Relaxation rate of a birth–death process with stimulated and spontaneous emission

A count n = 0, 1, 2, … rises by one at rate b(n) = 4n/(n + 5) + 2(n + 1) (saturating self-activation + stimulated and spontaneous emission) and falls by one at rate d(n) = n + 0.1n(n − 1) + 0.1n(n − 1)(n − 2) (decay + pairwise competition + three-body loss). Bound the generator's gap Δ, with no cut-off on n.

Bounds are rounded outwards (lower ones down, upper ones up), and the constant B in Hardy's inequality is rounded up. Percentages come from the printed bounds.

For any observable f, the differences f(n+1) − f(n) decay under a tridiagonal matrix whose row n is −d(n), a(n) = b(n) + d(n+1), −b(n+1). Constants drop out, so its lowest level is Δ. A positive trial vector with successive ratios v(n) gives Chen's Barta-type bound Δ ≥ inf κ(n), κ = a(n) − d(n)/v(n−1) − b(n+1)v(n).
With v = 1, κ = (3n⁴ + 32n³ + 69n² − 140n − 500)/[10(n + 5)(n + 6)], and runs −5/3, −1.28, −5/14, 101/90, 143/45, 64/11, …. Its least value is at n = 0, and gives no bound.

From π(n+1)/π(n) = b(n)/d(n+1), the equilibrium π runs 0.024, 0.048, 0.103, 0.175, 0.218, 0.198, 0.132, 0.066, 0.026, 0.0079, …, with median 4. Hardy's inequality gives Δ ≥ 1/(4B), where B is the largest product of a tail's probability and the resistance Σ1/(πb) between it and the median. From the unrounded π, the largest on each side are 0.02420 × 27.06 for n ≤ 0 and 0.2341 × 0.7503 for n ≥ 6. So Δ ≥ 1/(4 × 0.655) ≥ 0.381.

To force κ ≥ x, take p(n) = b(n+1)v(n) from the pivots p(n) = a(n) − x − b(n)d(n)/p(n−1):
n | b | d | a | p at x = 1.37, rounded down | at 1.38, up
0 | 2 | 0 | 3 | 1.63 | 1.62
1 | 14/3 | 1 | 103/15 | 2.63 | 2.61
2 | 50/7 | 2.2 | 397/35 | 3.99 | 3.95
3 | 9.5 | 4.2 | 17.1 | 5.73 | 5.62
4 | 106/9 | 7.6 | 223/9 | 7.78 | 7.48
5 | 14 | 13 | 35 | 10.2 | 9.29
6 | 178/11 | 21 | 2661/55 | 13.6 | 10.5
7 | 55/3 | 32.2 | 983/15 | 20.7 | 7.94
8 | 266/13 | 47.2 | 5659/65 | – | −35.9
As p(7) ≥ b(8), continue with v = 1. Then κ(8 + j) − 1.37 ≥ (30j⁴ + 1280j³ + 19753j² + 128821j + 289746)/[100(j + 13)(j + 14)] ≥ 0, so Δ ≥ 1.37. The pivot −35.9 shows that a finite block has a level at or below 1.38, so Δ ≤ 1.38.

The same two tests, with x optimized:
pivots kept | tail v | Δ ≥ | Δ ≤ | width over the best upper bound | seconds
2 | 1 | none | 2.04 | – | 0.1
3 | 1 | none | 1.69 | – | 0.2
5 | 1 | 1.02 | 1.449 | 31% | 0.2
7 | 1 | 1.360 | 1.388 | 2.0% | 0.2
9 | 1 | 1.37518 | 1.37659 | 0.10% | 0.2
10 | 1 | 1.37563 | 1.37591 | 0.020% | 0.2
12 | 1 | 1.37572 | 1.37574 | 0.0015% | 0.2

So 1.37572 ≤ Δ ≤ 1.37574, a width of 0.0015% of the upper bound. Hardy reaches 28% of that bound. The test function n has ⟨b⟩/Var n ≈ 12.1/3.40, about 2.59 times that bound (uncertified).